Casimir bounds for spins 1/2 and 1 on a sawtooth ring of 7 triangles

Sites 1, 3, 5, 7, 9, 11, 13 have spin s = 1; sites 2, 4, 6, 8, 10, 12, 14 have spin s = 1/2. H = Σ J Sᵢ·Sⱼ over 21 bonds:
J = 1 on the path 1–2–…–14, 1–3, 1–13, 1–14, 3–5, 5–7, 7–9, 9–11, 11–13
Bound E₀, the lowest of its 279,936 energies, by splitting H into solvable pieces.

Bounds, including those in the coupled state's steps, are rounded outwards (lower ones down, upper ones up). Gaps, the slack and its shares come from the printed numbers.

If H is a sum of pieces, E₀ is at least the sum of their lowest eigenvalues. S(A) sums the spins on the sites A, so S(A)² = Σ s(s+1) + 2Σ Sᵢ·Sⱼ. Two such spins of sizes a and b, coupled to c (written a ⊗ b → c), have S(A)·S(B) = [c(c+1) − a(a+1) − b(b+1)]/2. Images are under the 14 symmetries generated by (2 14)(3 13)(4 12)(5 11)(6 10)(7 9) and (1 3)(4 14)(5 13)(6 12)(7 11)(8 10).

Minimizing each bond, E₀ ≥ −14×(1/2)×(1 + 1) − 7×1×(1 + 1) = −28. That would need S₁·S(2,3,13,14) = −2×1 − 2×2 = −6, below its minimum −4.

A star is a site with some of its neighbours. A linear program shares the couplings among stars:
  0.5 S₁·S(2,3,13,14) ≥ −0.5×1×(3 + 1) = −2 [7 images]
  0.5 S₂·S(1,3) ≥ −0.5×(1/2)×(2 + 1) = −0.75 [7 images]
Pairs in several pieces get their full J: 2×0.5 = 1 on 1–2, 1–3 (and pairs equivalent by symmetry). So E₀ ≥ −7×2 − 7×0.75 = −19.25. No weights do better: ⟨Sᵢ·Sⱼ⟩ = −0.75 on 1–2, 1–14, 2–3, 3–4, 4–5, 5–6, 6–7, 7–8, 8–9, 9–10, 10–11, 11–12, 12–13, 13–14; −1.25 on 1–3, 1–13, 3–5, 5–7, 7–9, 9–11, 11–13 obeys all such inequalities at this energy. But it makes S(1,2,3)² = 4.75 + 2×(−2×0.75 − 1.25) = −0.75, below its minimum 0.75.

Adding triangles:
  0.5 S(1,2,3)² ≥ 0.5×(1/2)×(3/2) = 0.375 [7 images]
Subtract the squares' s(s+1) terms, 7×2 + 3.5×0.75 = 16.625. So E₀ ≥ 7×0.375 − 16.625 = −14.

Any state's mean energy bounds E₀ from above. A collinear state with 2, 5, 9, 13 down frustrates 1–3, 1–14, 3–4, 6–7, 7–8, 10–11, 11–12 and gives −6×1 − 8×0.5 + 6×0.5 + 1 = −6. In a coupled state Sᵢ acts as gᵢS(A) (projection theorem), with g = 1 at first. Joining A to B adds the energy K times the product S(A)·S(B), where K = Σ J gᵢgⱼ over the bonds between them:
  S₃ with S₄, 1 ⊗ 1/2 → 1/2: product (0.75 − 2 − 0.75)/2 = −1, K = 1, energy −1; g scales by (2 − 1)/0.75 = 4/3 and −1/3.
  S₅ with S₆, 1 ⊗ 1/2 → 1/2: product (0.75 − 2 − 0.75)/2 = −1, K = 1, energy −1; g scales by (2 − 1)/0.75 = 4/3 and −1/3.
  S(5,6) with S₇, 1/2 ⊗ 1 → 1/2: product (0.75 − 0.75 − 2)/2 = −1, K = 1×(4/3) + 1×(−1/3) = 1, energy −1; g scales by (0.75 − 1)/0.75 = −1/3 and 4/3.
  S₁₃ with S₁₄, 1 ⊗ 1/2 → 1/2: product (0.75 − 2 − 0.75)/2 = −1, K = 1, energy −1; g scales by (2 − 1)/0.75 = 4/3 and −1/3.
  S(5,6,7) with S₉, 1/2 ⊗ 1 → 1/2: product (0.75 − 0.75 − 2)/2 = −1, K = 1×(4/3) = 4/3, energy −4/3; g scales by (0.75 − 1)/0.75 = −1/3 and 4/3.
  S₂ with S(13,14), 1/2 ⊗ 1/2 → 1: product (2 − 0.75 − 0.75)/2 = 0.25, K = 0, energy 0; g scales by 1/2 and 1/2.
  S₁ with S(3,4), 1 ⊗ 1/2 → 1/2: product (0.75 − 2 − 0.75)/2 = −1, K = 1×(4/3) = 4/3, energy −4/3; g scales by (2 − 1)/0.75 = 4/3 and −1/3.
  S(1,3,4) with S(2,13,14), 1/2 ⊗ 1 → 1/2: product (0.75 − 0.75 − 2)/2 = −1, K = 1×(1/2)×(4/3) + 1×(2/3)×(4/3) + 1×(−1/6)×(4/3) + 1×(−4/9)×(1/2) = 10/9, energy −10/9; g scales by (0.75 − 1)/0.75 = −1/3 and 4/3.
  S(1,2,3,4,13,14) with S₁₀, 1/2 ⊗ 1/2 → 1: product (2 − 0.75 − 0.75)/2 = 0.25, K = 0, energy 0; g scales by 1/2 and 1/2.
  S(5,6,7,9) with S₁₂, 1/2 ⊗ 1/2 → 1: product (2 − 0.75 − 0.75)/2 = 0.25, K = 0, energy 0; g scales by 1/2 and 1/2.
  S(5,6,7,9,12) with S₈, 1 ⊗ 1/2 → 1/2: product (0.75 − 2 − 0.75)/2 = −1, K = 1×(−2/9) + 1×(2/3) = 4/9, energy −4/9; g scales by (2 − 1)/0.75 = 4/3 and −1/3.
  S(5…9,12) with S₁₁, 1/2 ⊗ 1 → 1/2: product (0.75 − 0.75 − 2)/2 = −1, K = 1×(8/9) + 1×(2/3) = 14/9, energy −14/9; g scales by (0.75 − 1)/0.75 = −1/3 and 4/3.
  S(1,2,3,4,10,13,14) with S(5…9,11,12), 1 ⊗ 1/2 → 1/2: product (0.75 − 2 − 0.75)/2 = −1, K = 1×(−8/243)×(2/27) + 1×(−8/243)×(−1/54) + 1×(−8/27)×(1/2) + 1×(1/2)×(4/3) + 1×(4/9)×(4/3) + 1×(−2/9)×(4/9) = 2210/2187, energy < −1.0105.
So E₀ ≤ −4×1 − 2×4/3 − 10/9 − 4/9 − 14/9 − 1.0105 < −10.788, with S = 1/2.

method | certified E₀ | relative gap to −11.649
21 bonds | ≥ −28.000 | 140%
+ 84 stars | ≥ −19.250 | 65%
+ 7 triangles | ≥ −14.000 | 20%
+ mixtures of S(A)², S(B)², S(A)·S(B) on pairs, ≤ 6 connected sites, stars or bicliques (<0.1 s) | ≥ −14.000 | 20%
SDP, ⟨O†O⟩ ≥ 0 for O linear in the spins (10 moments, <0.1 s) | ≥ −16.626 | 43%
SDP, O quadratic (295 moments, 0.3 s) | ≥ −12.409 | 6.5%
collinear | ≤ −6.000 | 48%
coupled | ≤ −10.788 | 7.4%
matrix-product state (80 multiplets kept, S = 1/2, 1 s) | ≤ −11.649 | 0

Uncertified ⟨Sᵢ·Sⱼ⟩, averaged over images, in the matrix-product state (coupled state in brackets): −0.308 (−0.316) on 1–2, −1.048 (−0.910) on 1–3. The last split's slack, −11.649 + 14 = 2.351, divides among its pieces by how far their means in that state (from unrounded correlations) exceed their minima:
piece | mean | minimum | share with images
0.5 S(1,2,3)² | 0.711 | 0.375 | 100%